Eight impenetrable particles of unequal masses

Point particles of masses 2, 4, 2, 4, 4, 1, 4 and 4 keep that order in a hard box of length 1. H = −Σ(1/mᵢ)∂ᵢ², and ψ vanishes at every contact, so this is a billiard in an 8-simplex. Bound its ground energy E, in units of π².

Bounds are rounded outwards (lower ones down, upper ones up). Percentages come from the printed bounds.

Equal masses m are free fermions with E = 204/m, and adding mass lowers E, so 51 ≤ E ≤ 204.

Let s₀, …, s₈ be the gaps. Their product φ is positive, and its local energy Hφ/φ, whose minimum is a lower bound (Barta), is 1/(s₀s₁) + 1/(2s₁s₂) + 1/(s₂s₃) + 1/(2s₃s₄) + 1/(2s₄s₅) + 2/(s₅s₆) + 1/(2s₆s₇) + 1/(2s₇s₈). Apply AM–GM with the weights (7, 3, 6, 4, 3, 8, 3, 5)/39. The resulting monomial is least at s = (7, 10, 9, 10, 7, 11, 11, 8, 5)/78, so π²E ≥ 8×39³/(5⁵·7¹⁴·8¹⁶·9⁹·10²⁰·11²²·12¹⁵·14⁷·16⁴·20⁵)^(1/39), or E ≥ 48.63.

Dropping the kinetic energy of every (k + 1)-th particle turns it into a wall that may stand anywhere. A block between walls costs e/length², and by Hölder the blocks together cost at least (Σ∛e)³. Unequal blocks are triangles and tetrahedra, certified by finite elements. Their e and all cube roots are rounded down.

k | frozen particles | blocks' masses and e | cost
1 | 1, 3, 5, 7 | (4) 1/4; (4) 1/4; (1) 1; (4) 1/4 | (0.629 + 0.629 + 1 + 0.629)³ ≥ 24.06
1 | 2, 4, 6, 8 | (2) 1/2; (2) 1/2; (4) 1/4; (4) 1/4 | (0.793 + 0.793 + 0.629 + 0.629)³ ≥ 23.00
2 | 1, 4, 7 | (4, 2) 1.821; (4, 1) 2.812; (4) 1/4 | (1.221 + 1.411 + 0.629)³ ≥ 34.67
2 | 2, 5, 8 | (2) 1/2; (2, 4) 1.821; (1, 4) 2.812 | (0.793 + 1.221 + 1.411)³ ≥ 40.17
2 | 3, 6 | (2, 4) 1.821; (4, 4) 5/4; (4, 4) 5/4 | (1.221 + 1.077 + 1.077)³ ≥ 38.44
3 | 1, 5 | (4, 2, 4) 4.446; (1, 4, 4) 6.327 | (1.644 + 1.849)³ ≥ 42.61
3 | 2, 6 | (2) 1/2; (2, 4, 4) 4.581; (4, 4) 5/4 | (0.793 + 1.660 + 1.077)³ ≥ 43.98
3 | 3, 7 | (2, 4) 1.821; (4, 4, 1) 6.327; (4) 1/4 | (1.221 + 1.849 + 0.629)³ ≥ 50.61
3 | 4, 8 | (2, 4, 2) 5.861; (4, 1, 4) 6.027 | (1.802 + 1.819)³ ≥ 47.47

Each particle moves in k of its k + 1 rows, so E ≥ 24.06 + 23.00 ≥ 47.06, E ≥ (34.67 + 40.17 + 38.44)/2 ≥ 56.64 and E ≥ (42.61 + 43.98 + 50.61 + 47.47)/3 ≥ 61.55. From above, try Πsᵃ, with a power a for each gap.

gap | adjacent Σ1/m | a | Σ(1/m)/(2a − 1) | mean s
s₀ | 1/2 | 5/4 | 1/3 | 3.5/34.5 = 0.101
s₁ | 1/2 + 1/4 = 3/4 | 3/2 | 3/8 | 4/34.5 = 0.116
s₂ | 1/4 + 1/2 = 3/4 | 3/2 | 3/8 | 4/34.5 = 0.116
s₃ | 1/2 + 1/4 = 3/4 | 3/2 | 3/8 | 4/34.5 = 0.116
s₄ | 1/4 + 1/4 = 1/2 | 5/4 | 1/3 | 3.5/34.5 = 0.101
s₅ | 1/4 + 1 = 5/4 | 7/4 | 1/2 | 4.5/34.5 = 0.130
s₆ | 1 + 1/4 = 5/4 | 7/4 | 1/2 | 4.5/34.5 = 0.130
s₇ | 1/4 + 1/4 = 1/2 | 5/4 | 1/3 | 3.5/34.5 = 0.101
s₈ | 1/4 | 1 | 1/4 | 3/34.5 = 0.087

With Σ(2a + 1) = 34.5 and the fourth column's sum, Dirichlet's integral gives π²E ≤ 33.5×32.5×(27/8)/4. A polynomial factor improves on it:

degree | terms | E ≤ | excess over 61.55 | time
0 | 1 | 93.08 | 51% | 4 ms
1 | 9 | 92.69 | 51% | 4 ms
2 | 45 | 84.76 | 38% | 6 ms
3 | 165 | 82.97 | 35% | 30 ms

So 61.55 ≤ E ≤ 82.97, where the lower bound is that of k = 3. The last trial state has the mean gaps (0.099, 0.114, 0.115, 0.115, 0.102, 0.137, 0.136, 0.101, 0.081).